A waveguide of width 5 with two bulges

x | 0 | 4 | 7 | 13 | 17 | 23
ceiling | 5 | 6 | 6 | 4 | 6 | 5
floor | 0 | 0 | 0 | 0 | 0 | 0

Two hard walls run straight between these heights, and level beyond them. Bound the eigenvalues λₙ of −∇² below the continuum.

Bounds are rounded outwards (lower ones down, upper ones up), and all levels with the potential V are rounded down. Gaps and percentages come from the printed numbers.

The continuum's edge is π²/25 = 0.3947842. A cross-section of width w costs at least V = π²/w², so the lowest level of −f″ + Vf is a lower bound. Trial states f(x) times the local transverse ground state instead see W = V + (π²(a² + ab + b²)/3 + (a − b)²/4)/w², where a and b are the floor's and ceiling's slopes. So every level of −f″ + Wf is an upper bound (Born–Huang).

x | w | a, b | Ww²
0 to 4 | 5 to 6 | 0, 1/4 | 49π²/48 + 1/64 = 10.09
4 to 7 | 6 | 0, 0 | π² = 9.870
7 to 13 | 6 to 4 | 0, −1/3 | 28π²/27 + 1/36 = 10.26
13 to 17 | 4 to 6 | 0, 1/2 | 13π²/12 + 1/16 = 10.75
17 to 23 | 6 to 5 | 0, −1/6 | 109π²/108 + 1/144 = 9.968

At the energy edge − κ², the solution that decays on the left starts with f′/f = κ. By Sturm, a level lies lower exactly if f has a node or ends with f′/f < −κ. In unit steps, integrate with each step's least V at κ = 0.26, and with its largest W at κ = 0.2. The integration carries unrounded values.

to x | w there | least V | f′/f | largest W | f′/f
1 | 21/4 | 0.358 | 0.231 | 0.404 | 0.207
2 | 11/2 | 0.326 | 0.187 | 0.366 | 0.181
3 | 23/4 | 0.299 | 0.133 | 0.334 | 0.135
4 | 6 | 0.274 | 0.070 | 0.305 | 0.074
5 | 6 | 0.274 | 0.015 | 0.274 | −0.008
6 | 6 | 0.274 | −0.039 | 0.274 | −0.091
7 | 6 | 0.274 | −0.097 | 0.274 | −0.192
8 | 17/3 | 0.274 | −0.167 | 0.320 | −0.283
9 | 16/3 | 0.307 | −0.225 | 0.361 | −0.386
10 | 5 | 0.347 | −0.264 | 0.411 | −0.533
11 | 14/3 | 0.395 | −0.267 | 0.471 | −0.866
12 | 13/3 | 0.453 | −0.197 | 0.547 | −3.695
13 | 4 | 0.526 | −0.013 | 0.641 | node
14 | 9/2 | 0.487 | 0.141 | 0.672 | –
15 | 5 | 0.395 | 0.182 | 0.531 | –
16 | 11/2 | 0.326 | 0.153 | 0.430 | –
17 | 6 | 0.274 | 0.086 | 0.356 | –
18 | 35/6 | 0.274 | 0.029 | 0.293 | –
19 | 17/3 | 0.290 | −0.008 | 0.310 | –
20 | 11/2 | 0.307 | −0.028 | 0.330 | –
21 | 16/3 | 0.326 | −0.030 | 0.350 | –
22 | 31/6 | 0.347 | −0.011 | 0.373 | –
23 | 5 | 0.370 | 0.031 | 0.399 | –

The first ends above −0.26 with no node, so no level is below 0.3271. The second has a node, so λ₁ ≤ 0.3548. These and finer steps give these levels, where with V only the first is a bound:

step | levels with V | with W
1 | 0.3284, 0.3555 | 0.3527, 0.38679
1/4 | 0.3350, 0.3649 | 0.3451, 0.3785
1/32 | 0.3371, 0.3677 | 0.3431, 0.3759

Cutting off a lead 1.5 widths down with a Robin wall of coefficient κ leaves a tail that costs at least its threshold minus κ². So λₙ is at least the smaller of that and the cut region's n-th level, which finite elements bound by Lehmann–Goerisch. The same functions, with tails that decay at the rate κ, give upper bounds. Binding is the edge minus the upper bound.

n | κ | lower | upper | binding/edge | gap/binding
1 | 0.2302 | 0.341737 | 0.341738 | 13.4% | 0.0019%
2 | 0.1454 | 0.373610 | 0.373612 | 5.36% | 0.0094%

Neumann cuts at x = 0 and 23 leave level 3 at or above 0.4672, so exactly two levels lie below the edge. Of the binding energies of the first two, in steps of 1/32, V gives 109% and 128%, and W gives 97% and 89%.